Boundary terms in a cluster bound for the site-dependent Hubbard model on a chain with triangles, four-rings and four sites per cell at n = 3/4

Spin-½ electrons move on an infinite one-dimensional lattice with sites A, B, C and D in each cell. Each cell's bonds, with the far end's cell offset in brackets, are of four types:
  α: A–B, A–B(1)
  β: B–D, D–B(1)
  γ: C–D
  δ: D–D(1)
Coordination numbers are 2 for A, 4 for B, 1 for C, and 5 for D.

  H = −Σ_bonds t T_ij + Σ_sites U d_i,

with T_ij = Σ_σ (c†_iσ c_jσ + h.c.), n_i = n_i↑ + n_i↓ and d_i = n_i↑ n_i↓. Here t = 1; U = 0 on A; U = 6 on B, C and D. There are n = 3/4 electrons per site, or 3 per cell, and e is the ground-state energy per site.

Take the cluster A0 C0 D0 A1 B1 D1, with sites numbered 1 to 6 in that order. Sites are named by position, so B1 is site B of cell 1. Which equalities between the means of equivalent operators raise its lower bound on e most, starting from equal weights?

Bounds are rounded outwards (lower ones down, upper ones up). Gaps and percentages come from the printed numbers.

Averaging a ground state over the lattice's symmetries keeps its energy and gives equivalent terms equal means. So if a cluster operator h has the same total coefficient, for each type of term, as one cell of H − μ Σ n_i, then 4e − 3μ = ⟨h⟩, which is at least the lowest level λ of h over all sectors of particle number and Sᶻ. Each bound has its own best μ, and a cluster's means refer to a mixture of the lowest states of h with the right density. The cluster has the bonds α 15 45, β 35 56, γ 23, δ 36. Equal weights give
  h = −(T_15 + T_23 + T_35 + T_36 + T_45 + T_56) + 6(d_2 + d_5) + 3(d_3 + d_6) − μ[0.5(n_1 + n_3 + n_4 + n_6) + (n_2 + n_5)],
and e ≥ −1.2711 at μ ≈ 0.00. The largest sector has 400 states. Some of the means that should agree are (uncertified)
  d_3 0.092, d_6 0.036;
  T_35 0.679, T_56 0.738;
  n_3 0.763, n_6 0.615.

Upper bounds come from trial states. Uncorrelated sites, filled at random so as to minimize just the on-site terms, have energy 0. A Hartree–Fock state in a doubled cell (local spins up to 0.24, hardly any net spin) gives e ≤ −0.9356. Matrix-product states of bond dimension 16, 40 and 100 give e ≤ −0.9766, −1.0029 and −1.0110. A gap is the distance from a lower bound to −1.0110, relative to the energy 1.0110 gained over the uncorrelated sites.

If operators F and G are equivalent in the lattice, a multiple of F − G may be added to h, and the best one forces ⟨F⟩ = ⟨G⟩. We write S_i for the spin at i, X_ij = Σ_σ (c†_iσ c_jσ + h.c.) n_i,−σ, S_ij = ½ c†_i σ c_j + h.c. (σ being the Pauli matrices) and R_kij = c†_k↑ c†_k↓ (c_i↓ c_j↑ + c_j↓ c_i↑) + h.c. For the five types of operator whose means disagree most, among simple ones on up to three orbitals, imposing just the most violated relation gives
  n_1 n_3 n_4 − n_1 n_4 n_6, with mean 0.202: e ≥ −1.2686;
  n_1 T_46 − n_4 T_13, with mean 0.190: e ≥ −1.2704;
  n_4 T_16 − n_1 T_34, with mean 0.190: e ≥ −1.2704;
  T_46 − T_13, with mean 0.188: e ≥ −1.2700;
  T_16 − T_34, with mean 0.188: e ≥ −1.2700.
Each step below makes such trials and keeps the best, reoptimizing all coefficients. An arrow is a translation, and ~ another symmetry.
step | F | G | their sites | ⟨F⟩, ⟨G⟩ before | both after | lower bound | its rise as a share of the starting gap
1 | n_1 n_3 n_4 | n_1 n_4 n_6 | A0 D0 A1 ~ A0 A1 D1 | 0.961, 0.759 | 0.918 | −1.2686 | 1.0%
2 | n_3 T_56 | n_6 T_35 | D0 B1 D1 ~ D1 D0 B1 | 0.382, 0.230 | 0.296 | −1.2652 | 1.3%
3 | X_36 | X_63 | D0 D1 ~ D1 D0 | 0.443, 0.306 | 0.387 | −1.2587 | 2.5%
4 | n_6 | n_3 | D1 → D0 | 0.711, 0.678 | 0.693 | −1.2580 | 0.3%
5 | R_635 | R_356 | D1 D0 B1 ~ D0 B1 D1 | 0.209, 0.180 | 0.196 | −1.2566 | 0.5%
6 | n_3 T_14 | n_6 T_14 | D0 A0 A1 ~ D1 A0 A1 | 0.414, 0.388 | 0.403 | −1.2564 | 0.1%
7 | R_314 | R_614 | D0 A0 A1 ~ D1 A0 A1 | −0.006, −0.020 | −0.012 | −1.2563 | 0.04%
8 | S_6·S_14 | S_3·S_14 | D1 A0 A1 ~ D0 A0 A1 | 0.022, 0.009 | 0.014 | −1.2562 | 0.04%

At step 2 the largest mismatch, 0.165 between T_16 and T_34, would have gained 0.0009, against 0.0034 for the one kept. Steps 1, 2, 3, 5, 6, 7 and 8 bring in operators that h did not contain. Rounded to three decimals, the final certificate, at μ = −0.001, adds to h
  0.048(n_1 n_3 n_4 − n_1 n_4 n_6) + 0.09(n_3 T_56 − n_6 T_35) + 0.637(X_36 − X_63) + 0.279(n_6 − n_3) + 0.344(R_635 − R_356) + 0.066(n_3 T_14 − n_6 T_14) + 0.079(R_314 − R_614) + 0.049(S_6·S_14 − S_3·S_14).
With 0, 1, 2, … electrons the lowest levels are about 0.00, −2.47, −4.25, −4.73, −5.022, −5.021, −5.021, −4.67, −2.62, 0.66, 4.89, 11.16, 18.01. The proved minimum gives e ≥ [−5.0216 − 0.001 × 3]/4 ≥ −1.2562.

Optimizing the weights of H's terms imposes 5 relations and gives −1.2585. Whole families, with P_ij = c†_i↑ c†_i↓ c_j↓ c_j↑ + h.c. and Y_ij = Σ_σ (c†_iσ c_jσ + h.c.)(n_i,−σ − n_j,−σ)², add to that:
family | more relations | lower bound | share of that gap closed
+ R_kij | 14 | −1.2563 | 0.9%
+ X_ij | 10 | −1.2564 | 0.8%
+ S_k·S_ij | 14 | −1.2572 | 0.5%
+ n_k T_ij | 14 | −1.2574 | 0.4%
+ n_k S_i·S_j | 14 | −1.2579 | 0.2%
+ d_k S_i·S_j | 14 | −1.2579 | 0.2%
+ P_ij | 4 | −1.2580 | 0.2%
+ d_k T_ij | 14 | −1.2580 | 0.2%
+ n_i d_j | 10 | −1.2581 | 0.2%
+ T_ij | 2 | −1.2582 | 0.1%
+ S_i·S_j | 4 | −1.2583 | 0.1%
+ n_k n_i n_j | 4 | −1.2584 | 0.04%
+ n_i n_j | 4 | −1.2584 | 0.04%
+ the families on up to two orbitals together | 43 | −1.2558 | 1.1%
+ the families on up to three orbitals together | 131 | −1.2557 | 1.1%
The first eight families' largest mismatches at the optimized weights are R_635 0.212 against R_356 0.181; X_64 0.020 against X_31 −0.015; S_6·S_35 −0.207 against S_3·S_56 −0.229; n_6 T_34 −0.012 against n_3 T_16 −0.045; n_3 S_1·S_6 0.004 against n_6 S_3·S_4 −0.005; d_1 S_5·S_6 −0.023 against d_4 S_3·S_5 −0.027; P_13 −0.003 against P_46 −0.016; d_3 T_16 −0.004 against d_6 T_34 −0.009.
The families Y_ij, d_i d_j and d_i, with nine relations in all, gain next to nothing alone and have no row. The last row took 3 s from a warm start, and the eight chosen relations reach 97% of its gain over their starting point.

The gap 0.2447 of the best bound splits among the terms of H by the difference of their uncertified means:
term | coefficient per site | mean in the bound | in the best trial state | part of the gap
d_i on B | 1.5 | 0.04546 | 0.03282 | −0.019
d_i on C | 1.5 | 0.00616 | 0.00265 | −0.005
d_i on D | 1.5 | 0.06080 | 0.03402 | −0.040
T_ij on α bonds | −0.5 | 1.03267 | 0.98372 | 0.024
T_ij on β bonds | −0.5 | 0.70026 | 0.51812 | 0.091
T_ij on γ bonds | −0.25 | 0.93713 | 0.81467 | 0.031
T_ij on δ bonds | −0.25 | 1.29430 | 0.64284 | 0.163

Result: −1.2557 ≤ e ≤ −1.0110, a gap of 24%. The lower bound comes from adding the families on up to three orbitals together, by a separate certificate that is not shown. The best mean-field energy found, −0.9356, is too high by 0.0754 to 0.3201.